Ground state of 7 particles with the Yukawa repulsion exp(−r)/r in a 2D harmonic trap

7 identical classical particles move in 2 dimensions, each with the energy U = ρ²/2 at distance ρ from the centre. Each of the 21 pairs adds v = exp(−r)/r, with r the straight-line distance. Enclose the lowest energy E₀ over all configurations.

Bounds, including the cost of any other n, are rounded outwards (lower ones down, upper ones up). Gaps come from the printed bounds.

The tangent in r² at r = 1.56 gives v ≥ 0.30712 − 0.07085r² (rounded outwards). As Σ_pairs r² ≤ 7 Σρ², each particle is left with U − 0.49595ρ² ≥ 0, and E₀ ≥ 6.44. A regular 7-gon at ρ = 1.11 has the distances 0.963, 1.736, 2.164. Unrounded, they give v = 0.3962, 0.1016, 0.05305, with U = 0.61605, so E₀ ≤ 8.169.

The best of 600 numerical descents (6 mirror lines), with its particles grouped by ρ, and with distances and energies from the unrounded positions:
particles | ρ | azimuths φ (°) | nearest r | ΣU | Σv within
1 | 0 | – | 1.181 | 0 | 0
6 | 1.181 | 0 60 120 180 240 300 | 1.181 | 4.18210 | 2.05982
Pairs between rows add 1.56044. The total, verified and rounded up, gives E₀ ≤ 7.80236.

Let K(x, x′) = Σ_m K_m(ρ, ρ′) cos m(φ − φ′). If each K_m is a positive semidefinite form in a few functions of ρ, then Σ_ij K, with i = j included, is a sum of squares. Subtracting it and sharing the one-body terms among the pairs gives E₀ ≥ 21 min [v − 2K(x, x′) + W(x) + W(x′)] with W = [U − K(x, x)]/6. With functions adapted to the trial configuration above, a semidefinite program picks K at sampled positions, and the minimum is then bounded rigorously on small cells, and far out by the growth of U. Its dual, the relaxed optimum, is a pair distribution that no configuration need have. The table gives its (uncertified) particle count and mean ρ in zones cut midway between the rows above, omitting zones with under 0.01 and merging neighbours whose means nearly coincide. Gaps are relative to 7a|v′(a)| = 3.97, with a = 1.18 the median nearest distance.
functions for m = 0, 1, … | relaxed optimum | lower bound | gap | seconds
2 1 1 | 0.79 at 0.06, 6.21 at 1.06 | 6.992 | 20% | 4.6
3 2 1 1 | 7 at 1.02 | 7.571 | 5.8% | 6.7
4 3 2 2 1 1 | 1 at ≈0, 6 at 1.18 | 7.80203 | 0.0083% | 8.6

A harmonic costs nothing on a thin ring where its own sum vanishes. On the trial's largest row, the unrounded angles give Σ_ij cos m(φ − φ′) = 0 for m = 1 to 5. Most of the best kernel's gap of 0.00033 is lost in passing from sampled positions to whole cells.

The number n of particles with ρ < 0.5625 is 1 in the trial and 1 in the best kernel's relaxed optimum. Once n is fixed, pairs with two, one or no particles there can have separate minima. For n = 1 a new kernel gives 6 × 0.37623068 + 15 × 0.36961072 ≥ 7.80154. One more kernel is made for n = 0 and one for n = 2 to 7 together (25 s in all), and each n takes the best bound from any kernel, the earlier ones included:
n | E, at least
0 | 7.90149
1 | 7.80203
2 | 7.90828
3 | 8.03602
4 to 7 | 8.13980
Every ground state thus has n = 1, and any other n costs at least 0.099 more. In all, 7.80203 ≤ E₀ ≤ 7.80236, a gap of 0.0083% against the tangent's 34%.